Lehmann's bounds on two ¹Σg⁺ levels of Ne₂¹⁸⁺ at R = 0.8 bohr

Two electrons move in the continuum around fixed nuclei: Ne(1) and Ne(2) are a distance R apart, where R = 0.8. In atomic units Ĥ = h₁ + h₂ + 1/r₁₂, with h = −∇²/2 − 10/r_Ne(1) − 10/r_Ne(2). Energies omit the nuclear repulsion, 100/0.8 = 125. The point group is D∞h, of whose rotations about the z axis only multiples of 45° are used to sort the states. In the sector ¹Σg⁺ (totally symmetric), the levels are E₀ ≤ E₁ ≤ …, with each multiplet counted once. Enclose the lowest few together.

Energy bounds are rounded outwards (lower ones and ρ down, upper ones up), and certified gaps are rounded up. The height above E₀ and its percentage come from the printed bounds.

The states of h below −13.3 are counted by the eigenvalues above 1 of its Birman–Schwinger kernel. Expanding that in 1300 Sturmians, with a bound on the rest, shows that eigenvalue number 18 is at most 0.956, so there are only 17: 4×σg + 3×σu + 3×πu + πg + δg. Gaussian orbitals |i⟩ approximate those, and πg + 2×σg + 2×σu + πu more allow for correlation. Bounds on their residuals prove h ≥ Σ eᵢ|i⟩⟨i| − 13.3(1 − P), where P projects on all 25. These are the main ones used below, with their radius about the centre of charge and their e:

orbital | √⟨r²⟩ | e
1σg | 0.427 | −62.759
1σu | 0.432 | −62.363
2σg | 0.401 | −29.852
3σg | 0.77 | −22.178
2σu | 0.81 | −21.249
3σu | 0.65 | −16.775
4σg | 0.93 | −15.168

Without repulsion a configuration has its bare energy, the sum of its e. A state with an electron outside P is only known to lie above −62.759 − 13.3 = −76.059, a ceiling on every bound from these orbitals. Bazley's projection restores part of the repulsion: by Cauchy–Schwarz, 1/r₁₂ is at least the operator that is (Q r₁₂ Q)⁻¹ on a set Q of configurations and 0 elsewhere, so that replacement lowers every level.

Alone in Q, a configuration is lifted by 1/⟨r₁₂⟩, which is less than its true ⟨1/r₁₂⟩, while the others stay at their bare energies. The lowest few are:

sector | configuration | bare | ⟨r₁₂⟩ | bare + 1/⟨r₁₂⟩ | ⟨1/r₁₂⟩
¹Σg⁺ | (1σg)² | −62.759 − 62.759 = −125.518 | 0.5136 | −123.57 | 3.72
¹Σg⁺ | (1σu)² | −62.363 − 62.363 = −124.726 | 0.5166 | −122.79 | 3.79
¹Σg⁺ | 1σg 2σg | −62.759 − 29.852 = −92.611 | 0.5340 | −90.74 | 2.54
¹Σg⁺ | 1σg 3σg | −62.759 − 22.178 = −84.937 | 0.8036 | −83.69 | 1.78
¹Σg⁺ | 1σu 2σu | −62.363 − 21.249 = −83.612 | 0.8289 | −82.41 | 1.81
¹Σg⁺ | 1σu 3σu | −62.363 − 16.775 = −79.138 | 0.6977 | −77.70 | 2.11
¹Σg⁺ | 1σg 4σg | −62.759 − 15.168 = −77.927 | 0.9563 | −76.88 | 1.36

That projection supplies a ρ ≤ Eₙ. Take the lowest n Ritz functions ψ of K correlated Gaussians, with upper bounds λ and residuals r = (Ĥ − λ)ψ. If their matrix of (Ĥ − x)(Ĥ − ρ) has k negative eigenvalues, then at least k levels lie between x and ρ, so Eₙ₋ₖ > x. That is Lehmann's bound. Even with half its kinetic energy, h is certified to stay above −132. So with T the electrons' kinetic energy and any s > 0, Ĥ + c ≥ (T + s)/2 for c = 264 + s/2. Dividing the product by Ĥ + c gives a weighted bound, in which (ρ + c)μ takes the place of ‖r‖² when x is near λ, for a certified μ ≥ 2⟨r|(T + s)⁻¹|r⟩. For comparison, "one by one" estimates the gap from applying that to single functions from the top down, each taking as its ρ the better of the result for the level above and Bazley's bound on it.

¹Σg⁺ has 6·7/2 (σg⊗σg) + 5·6/2 (σu⊗σu) + 4·5/2 (πu⊗πu) + 2·3/2 (πg⊗πg) + 1·2/2 (δg⊗δg) = 50 configurations. With Q made from the lowest orbitals:

orbitals | size of Q | E₀ ≥ | E₁ ≥ | E₂ ≥
1 | 1 | −124.726 | −123.572 | −92.611
2 | 2 | −123.934 | −120.522 | −92.611
3 | 4 | −123.926 | −120.434 | −90.663
5 | 5 | −123.925 | −120.429 | −90.652
8 | 9 | −123.915 | −120.396 | −90.641
12 | 15 | −123.912 | −120.307 | −90.528
17 | 24 | −123.911 | −120.281 | −90.494
21 | 35 | −123.898 | −120.115 | −90.464
25 | 50 | −123.892 | −119.696 | −90.296

Take n = 2, ρ = −90.3, s = 50 and c = 289. In brackets is each Ritz value's gap to its weighted lower bound, with both rounded outwards:

K | λ₀ | λ₁ | seconds
8 | −123.708 (5.827) | −118.188 (7.959) | 0.4
16 | −123.847 (0.475) | −118.961 (0.687) | 0.9
32 | −123.876 (0.066) | −119.001 (0.056) | 2.4
64 | −123.8806 (0.0030) | −119.0047 (0.0046) | 6.0
128 | −123.88081 (0.00024) | −119.00500 (0.00032) | 16
256 | −123.880826 (0.000058) | −119.005013 (0.000058) | 54

At K = 256, the certified gaps compare with the estimates from the matrix's diagonal alone:

level | ‖r‖²/(ρ − λ) | unweighted gap | μ(ρ + c)/(ρ − λ) | weighted gap | one by one
E₀ | 49.2/33.580826 ≈ 1.5 | 1.5 | 9.65×10⁻⁶·198.7/33.580826 ≈ 5.7×10⁻⁵ | 0.000058 | 0.00034
E₁ | 47.6/28.705013 ≈ 1.7 | 1.7 | 8.30×10⁻⁶·198.7/28.705013 ≈ 5.7×10⁻⁵ | 0.000058 | 5.7×10⁻⁵

level | leading configurations (uncertified) | best enclosure | height above E₀
E₀ | (1σg)² 58%, (1σu)² 41% | [−123.880884, −123.880826] | —
E₁ | (1σu)² 58%, (1σg)² 41% | [−119.005071, −119.005013] | [4.875755, 4.875871] (±0.0012%)